Two coupled potential curves

(a) A particle on the line with two internal states has H = −d²/dx² + [[V₁, C], [C, V₂]] (ħ²/2m = 1), with V₁ = 4x² + 2x, V₂ = x² − 2x + 1 and C = 1. Enclose its lowest energy E₀.
(b) As in (a), with C = 2.

Bounds are rounded outwards (lower ones down, upper ones up). Gaps and percentages come from the rounded numbers as printed.

(a) Each channel obeys −d²/dx² ≥ W′ − W² with a W of its own. So with Uᵢ = Vᵢ + Wᵢ′ − Wᵢ², H ≥ E if U₁ > E and (U₁ − E)(U₂ − E) ≥ C² everywhere.

The uncoupled oscillators' W₁ = 2x + 1/2 and W₂ = x − 1 give the constants 7/4 and 1, so E₀ ≥ 11/8 − √((3/8)² + 1) = 11/8 − √73/8 > 0.306.

Take W₁ = 9x/5 + 1/5 and W₂ = 9x/10 − 7/10, and E = 1/2. Then
  U₁ − E = 19x²/25 + 32x/25 + 63/50 = (19/25)(x + 16/19)² + 137/190
  U₂ − E = 19x²/100 − 37x/50 + 91/100
  (U₁ − E)(U₂ − E) − C² = 361x⁴/2500 − 399x³/1250 − 81x²/5000 + 581x/2500 + 733/5000 = (361/2500)(x² − 21x/19 − 3/4)² + (3/125)(x − 7/48)² + 6227/96000
so E₀ ≥ 1/2 = 0.5.

Upper bound. Put exp(−a(x − bᵢ)²/2) in channel i, with overlap exp(−a(b₁ − b₂)²/4). For a = 4/3, b₁ = 0 and b₂ = 2/3, the channels' energies are 2/3 + 3/2 = 13/6 and 2/3 + 3/8 + 1/9 = 83/72, and their coupling is e^(−4/27). So E₀ ≤ 239/144 − √((73/144)² + e^(−8/27)) < 0.660.

So 0.500 ≤ E₀ ≤ 0.660, a gap of 12% of the height above the lower adiabatic curve's minimum (1.29). Numerically (uncertified) E₀ ≈ 0.5788. On the same scale the lower bounds 0.306 and 0.500 miss it by 21% and 6.1%, and the upper by 6.3%.

(b) The uncoupled oscillators' W₁ = 2x + 1/2 and W₂ = x − 1 give the constants 7/4 and 1, so E₀ ≥ 11/8 − √((3/8)² + 4) = 11/8 − √265/8 > −0.660.

Take W₁ = 11x/6 + 1/8 and W₂ = 5x/6 − 5/12, and E = −5/16. Then
  U₁ − E = 23x²/36 + 37x/24 + 409/192 = (23/36)(x + 111/92)² + 1325/1104
  U₂ − E = 11x²/36 − 47x/36 + 71/36
  (U₁ − E)(U₂ − E) − C² = 253x⁴/1296 − 941x³/2592 − 2111x²/20736 + 1793x/6912 + 1391/6912 = (x − 3/2)²[(253/1296)(x + 577/1012)² + 5/6072] + (1/16)(x − 7/18)² + 3911/82944
so E₀ ≥ −5/16 > −0.313.

For a = 3/2, b₁ = 0 and b₂ = 1/2, the channels' energies are 3/4 + 4/3 = 25/12 and 3/4 + 1/3 + 1/4 = 4/3, and their coupling is 2e^(−3/32). So E₀ ≤ 41/24 − √((3/8)² + 4e^(−3/16)) < −0.150.

So −0.313 ≤ E₀ ≤ −0.150, a gap of 12% of the height above the lower adiabatic curve's minimum (1.36). Numerically (uncertified) E₀ ≈ −0.2331. On the same scale the lower bounds −0.660 and −0.313 miss it by 31% and 5.9%, and the upper by 6.1%.